Extinction rate of a population with threshold infection, hopping and gap filling

Each site of an infinite chain is empty (0) or holds a particle (1). Strings of adjacent sites change as follows:
1 → 0 at rate 1
100 → 110, 001 → 011 and 101 → 111 at rate 0.25 each
10 → 01 and 01 → 10 at rate 0.5 each
101 → 111 at rate 0.75
Bound the gap α above the empty state: the supremum of the rates at which the mean particle number decays exponentially from every finite start.

Bounds are rounded outwards (lower ones down, upper ones up). The percentage width comes from the printed bounds.

Let [w] count the occurrences of a pattern w, with * for any site, and let a prime denote the expected rate of change. Empty sites can be eliminated, as in [10] = [1] − [11]. Then
[1]′ = −0.5[1] − 0.5[11] + 0.5[1*1] − 0.5[111]
[11]′ = 0.5[1] − 3.5[11] + 2.5[1*1] − 1.5[111]
[111]′ = 0.5[11] + [1*1] − 5.5[111] + 1.25[1*11] + 1.25[11*1] − 1.5[1111]

Lower bounds. These equations need not close. It is enough to find a combination F, at least a multiple of the particle number, with F′ ≤ −γF in every finite configuration; then α ≥ γ.
- F = [1] has F′ = −0.5[1] − 0.5[11] + 0.5[1*1] − 0.5[111]. On the configurations 1, 11, 101, 111, 1001, 1011, 1101, 1111, −F′/F is 0.50, 0.75, 0.25, 0.83, 0.50, 0.50, 0.50, 0.88. In general −F′ = [11] + 0.5[001] ≥ 0, which does not show decay.
- F = 5[1] − [11] = 4[1] + [01] has F′ = −3[1] + [11] − [111]. On the configurations 1, 11, 101, 111, 1001, 1011, 1101, 1111, −F′/F is 0.60, 0.56, 0.60, 0.62, 0.60, 0.57, 0.57, 0.65. In general −F′ − 0.55F = 0.025[1] + 0.225[010] + 0.775[111] ≥ 0, so α ≥ 0.55.
- F = 50[1] − 9[11] − 2[111] = 39[1] + 11[01] + 2[011] has F′ = −29.5[1] + 5.5[11] + 0.5[1*1] − 0.5[111] − 2.5[1*11] − 2.5[11*1] + 3[1111]. On the configurations 1, 11, 101, 111, 1001, 1011, 1101, 1111, −F′/F is 0.59, 0.59, 0.59, 0.60, 0.59, 0.60, 0.60, 0.61. In general −F′ − 0.58F = 0.72[11] + 0.66[111] + 0.5[0010] + 2[1011] + 2.5[1101] + 2[1111] ≥ 0, so α ≥ 0.58.

Upper bounds. Ending the process once its particles span more than 3 sites only speeds the decay. The shapes 1, 11, 101, 111 then have the generator G = [[−1.5,0.5,0,0], [2,−3.5,1,0.5], [2,1,−5.5,1], [0,2,1,−4.5]]. The vector f = (8, 10, 7, 7) has −Gf = (7, 8.5, 5.5, 4.5) ≤ 0.875f, so α ≤ 0.875. Widths 2, 4, 6, 9, 12 with f optimized give 1.09, 0.739, 0.638, 0.6000, 0.5933 (the last in 4 s).

An F with F′ ≥ −γF likewise gives α ≤ γ. Linear programs over the patterns up to each length, verified in integers, give:
length | α ≥ | α ≤ | seconds
1 | none | 1.00 | 0.2
2 | 0.555 | 0.698 | 0.2
3 | 0.5887 | 0.628 | 0.2
4 | 0.5913 | 0.608 | 0.2
5 | 0.59178 | 0.5987 | 0.4
6 | 0.59191 | 0.5952 | 0.7
8 | 0.59194 | 0.59276 | 11

So 0.59194 ≤ α ≤ 0.59276, a width of 0.14% of the upper bound. Of the lengths tried, 2 is the first to prove exponential extinction.